A two-dimensional donor in a disc with a magnetic field and a flux line: Temple and Lehmann bounds

In effective atomic units, H = ½(−i∇ + A)² − 1/r acts in the 2D continuum region r < 10, with ψ = 0 at r = 10. The vector potential A_φ = 0.025r + 0.25/r describes a uniform field B = 0.05 and a line of 0.25 flux quanta at the centre. States go as e^(imφ). The wave function is regular at r = 0. Enclose E, the lowest level with m = −3. Levels are counted within that sector.

Bounds, including intermediate ones, are rounded outwards (lower ones down, upper ones up). Gaps and percentages come from the printed numbers.

If E < ρ ≤ E₂, the second level, then (H − E)(H − ρ) ≥ 0. That gives Temple's E ≥ ⟨H⟩ − variance/(ρ − ⟨H⟩) whenever ⟨H⟩ < ρ. Here ½(m/r + A_φ)² = 3.78125/r² − 0.06875 + 0.0003125r², so the kinetic energy has angular momentum 11/4. The terms −0.06875 + 0.0003125r² are at least −0.0689. Removing the wall at r = 10 lowers every level, to the Coulomb level n = 11/4 + 3/2 = 17/4, so E₂ ≥ −1²/(2·4.25²) − 0.0689 ≥ −0.09659. A share 0.33 of the kinetic energy holds −1/r above its level n = 13/4, −(8/169)/0.33. The other 0.67 sees the empty cavity, whose second level exceeds 0.4445, so E₂ ≥ 0.67·0.4445 − (8/169)/0.33 − 0.0689 ≥ 0.08546. The tangent 1/r ≤ (9/4)/r² + 1/9 turns the empty cavity's Bessel order 11/4 into 7/4. That function's second positive zero exceeds 8.073, so E₂ ≥ 8.073²/200 − 1/9 − 0.0689 ≥ 0.1458. Rounding down, take ρ = 0.14.

Put r = 10x and write the radial function as r^(11/4) f(x). On 0 < x < 1,
  Hf = [−4x f″ − 26f′ − (80 + 55x − 25x³)f]/(800x).
The measure is x^(13/2) dx, and f needs f(1) = 0. The first three basis functions are
  f₁ = 1 − x,  Hf₁ = −(27/400)/x + 1/32 + (11/160)x + (1/32)x² − (1/32)x³
  f₂ = x − x²,  Hf₂ = −(13/400)/x − 1/40 + (1/32)x + (11/160)x² + (1/32)x³ − (1/32)x⁴
  f₃ = x² − x³,  Hf₃ = −3/40 + (11/400)x + (1/32)x² + (11/160)x³ + (1/32)x⁴ − (1/32)x⁵
i, j | ⟨fᵢ, fⱼ⟩ | ⟨fᵢ, Hfⱼ⟩ | ⟨Hfᵢ, Hfⱼ⟩
1, 1 | 16/4845 | 3873/338019500 | ≈7.90535091e-5
1, 2 | 16/6783 | 1529/26001500 | ≈9.33834384e-5
2, 2 | 16/9177 | 67007/702040500 | ≈1.12562475e-4
1, 3 | 16/9177 | 11083/140408100 | ≈1.04569108e-4
2, 3 | 16/12075 | ≈1.09499479e-4 | ≈1.27909005e-4
3, 3 | 16/15525 | ≈1.21261303e-4 | ≈1.47135275e-4

Alone, f₁ has ⟨H⟩ = 11619/3348800 ≈ 0.003 and variance 0.02393. Subtracting 0.02393/0.137 ≈ 0.175 gives E ≥ −0.172.
The 2×2 secular equation ε² − 0.2984255ε − 0.01221659 ≈ 0 has roots −0.036477 and 0.33491 (rounded up), so E ≤ −0.036477. Lehmann's vector, which maximizes the Temple bound, is near
  f = 5f₁ − 4f₂ = 5 − 9x + 4x²,
  Hf = −(83/400)/x + 41/160 + (7/32)x − (19/160)x² − (9/32)x³ + (1/8)x⁴,
with ⟨H⟩ ≈ −0.03345 and variance 0.001490. Subtracting 0.001490/0.1735 ≈ 0.00859 gives E ≥ −0.04204.
The 3×3 secular equation ε³ − 1.04690ε² + 0.125983ε + 0.00673987 ≈ 0 has roots −0.039820, 0.18842 and 0.89831 (rounded up), so E ≤ −0.039820. Lehmann's vector is near
  f = 10f₁ − 15f₂ + 6f₃ = 10 − 25x + 21x² − 6x³,
  Hf = −(3/16)/x + 19/80 + (307/800)x − (17/32)x² − (59/160)x³ + (21/32)x⁴ − (3/16)x⁵,
with ⟨H⟩ ≈ −0.0393501 and variance 1.454e-4. Subtracting 1.454e-4/0.1794 ≈ 0.0008105 gives E ≥ −0.040161.

More polynomials close the gap, which is given relative to Δ = E₂ − E ≈ 0.223:
functions | Ritz upper | Temple with Ritz's vector | Lehmann lower | gap/Δ | seconds
1 | 0.01 | −0.18 | −0.18 | 0.85 | 0.001
2 | −0.0364 | −0.0581 | −0.0421 | 0.026 | 0.002
3 | −0.03982 | −0.04109 | −0.04016 | 0.0015 | 0.004
4 | −0.0399106 | −0.0399170 | −0.0399129 | 1.0e-5 | 0.005
6 | −0.03991086278 | −0.03991086307 | −0.03991086294 | 7.2e-10 | 0.007

The lower bound that each floor gives, with three functions (the last is min Hψ/ψ for a polynomial with one node):
floor | ρ | Lehmann
free atom | −0.09659 | no bound
shared kinetic energy | 0.08546 | −0.040410
inverse-square tangent | 0.1458 | −0.040133
local energy | 0.182 | −0.039942
At ρ = 0.14, raising the lower bound from −0.04016 to −0.03991086294 closes 73% of the 3-function gap.

The sector's lowest level of H + g/r is concave in g, with slope ⟨1/r⟩. Local-energy bounds put it above −0.02206 at g = 0.1, above −0.05803 at g = −0.1 and below −0.03991 at g = 0. The two chords give 0.1785 ≤ ⟨1/r⟩ ≤ 0.1812.